Bounds from concavity in the extended Hubbard model on the square lattice of plaquettes at n = 3/4

Spin-½ electrons move on an infinite two-dimensional lattice with sites A, B, C and D in each cell. Each cell's bonds, with the far end's cell offset in brackets, are of two types:
  α (in plaquettes): A–B, A–C, B–D, C–D, with t = 1, V = 0.5
  β (between plaquettes): B–A(1,0), D–C(1,0), C–A(0,1), D–B(0,1), with t = 0.7, V = 0.35
Each site has four bonds.

  H = Σ_bonds [−t T_ij + V n_i n_j] + Σ_sites U d_i,

with T_ij = Σ_σ (c†_iσ c_jσ + h.c.), n_i = n_i↑ + n_i↓ and d_i = n_i↑ n_i↓. Here U = 1. There are n = 3/4 electrons per site, or 3 per cell, and e is the ground-state energy per site. What do energy bounds at other values of U prove about w = ⟨∂H/∂U⟩ per site, in any ground state at U = 1?

Bounds on e and w are rounded outwards (lower ones down, upper ones up). Gaps come from the printed numbers.

Here w = ⟨d_i⟩, averaged over equivalent terms. The ground state at U = 1 is a trial state at any other U, so e(U) ≤ e(1) + (U − 1)w. A lower bound at a larger U therefore limits w from below, and one at a smaller U from above.

Lower bounds come from Anderson's argument. In a symmetry-averaged state equivalent terms have equal means, so one cell of H − μ Σ n_i has the same mean as any cluster operator h with the same total coefficient for each type of term. That mean is at least the lowest level of h over all particle numbers. All sites are equivalent. The coefficients are optimized on the sites B00 D00 A10 C10, and then on B01 D01 C10 A11 B11 C11 D11 A12, there with T_ij and S_i·S_j allowed on further pairs (S_i the spin at i), in 9 s a point. Sites are named by position, so B10 is site B of cell (1,0). Upper bounds are from mean-field states or strips in matrix-product states of bond dimension up to 64. The gap between the two is given relative to the energy that the upper bound gains over uncorrelated sites, filled at random so as to minimize just the on-site terms.

At U = 1, with sites numbered from 1 as listed, the coefficients on four sites, at μ = 0.43, round to
  h = −4(T_12 + T_34)/2 − 2.8(T_13 + T_24)/2 + 4(d_1 + d_2 + d_3 + d_4)/4 + 2(n_1 n_2 + n_3 n_4)/2 + 1.4(n_1 n_3 + n_2 n_4)/2 − 1.72(n_1 + n_2 + n_3 + n_4)/4.
With 0, 1, 2, … electrons the lowest levels are about 0.00, −3.83, −7.011, −7.019, −6.39, −3.48, 0.07, 6.79, 14.16. The proved minimum gives e ≥ [−7.0188 + 0.43 × 3]/4 ≥ −1.433.

At U = 2, the coefficients on four sites, at μ = 0.7, round to
  h = −4(T_12 + T_34)/2 − 2.8(T_13 + T_24)/2 + 8(d_1 + d_2 + d_3 + d_4)/4 + 2(n_1 n_2 + n_3 n_4)/2 + 1.4(n_1 n_3 + n_2 n_4)/2 − 2.8(n_1 + n_2 + n_3 + n_4)/4.
The levels are about 0.00, −4.10, −7.355, −7.356, −6.51, −3.36, 0.65, 7.90, 16.00. The proved minimum gives e ≥ [−7.3560 + 0.7 × 3]/4 = −1.314.

The table's other lower bounds, including all those on 8 sites, come from separate certificates that are not shown. Unless stated otherwise, what follows uses the better lower bound in each row.
U | lower bound, 4 sites | lower bound, 8 sites | upper bound | uncorrelated sites | gap
0 | −1.565 | −1.198 | – | – | –
0.25 | −1.530 | −1.159 | – | – | –
0.5 | −1.497 | −1.123 | −0.863 | 0.478 | 19%
0.75 | −1.464 | −1.088 | – | – | –
1 | −1.433 | −1.054 | −0.792 | 0.478 | 21%
1.5 | −1.372 | −0.992 | – | – | –
2 | −1.314 | −0.935 | −0.652 | 0.478 | 25%
3 | −1.210 | −0.836 | – | – | –
4 | −1.118 | −0.755 | – | – | –

The chords from U = 1 are:
  to 0: w ≤ (−0.792 + 1.198) ≤ 0.406
  to 0.25: w ≤ (−0.792 + 1.159)/0.75 ≤ 0.490
  to 0.5: w ≤ (−0.792 + 1.123)/0.5 ≤ 0.662
  to 0.75: w ≤ (−0.792 + 1.088)/0.25 ≤ 1.184
  to 1.5: w ≥ (−0.992 + 0.792)/0.5 ≥ −0.400
  to 2: w ≥ (−0.935 + 0.792) ≥ −0.143
  to 3: w ≥ (−0.836 + 0.792)/2 ≥ −0.022
  to 4: w ≥ (−0.755 + 0.792)/3 ≥ 0.012
So 0.012 ≤ w ≤ 0.406, from U = 4 and 0. The trial state has 0.141 (uncertified). With four sites the range is −0.109 to 0.773. The short chord to 1.5 is not the best, and over so small a step the gap 0.262 amounts to 0.52 in w.

At U = 0.5 the best chords go to 4 and 0: w ≥ (−0.755 + 0.863)/3.5 ≥ 0.030 and w ≤ (−0.863 + 1.198)/0.5 ≤ 0.670, against 0.141 in the trial state.
At U = 2 the best chords go to 4 and 0: w ≥ (−0.755 + 0.652)/2 ≥ −0.052 and w ≤ (−0.652 + 1.198)/2 ≤ 0.273, against 0.141 in the trial state.
These two ranges overlap, so they do not prove that w changes at all. Concavity also fills in the table: e(1.25) is at least the average of −1.054 and −0.992, so at least −1.023, and at most −0.792 + 0.25 × (0.406) ≤ −0.690.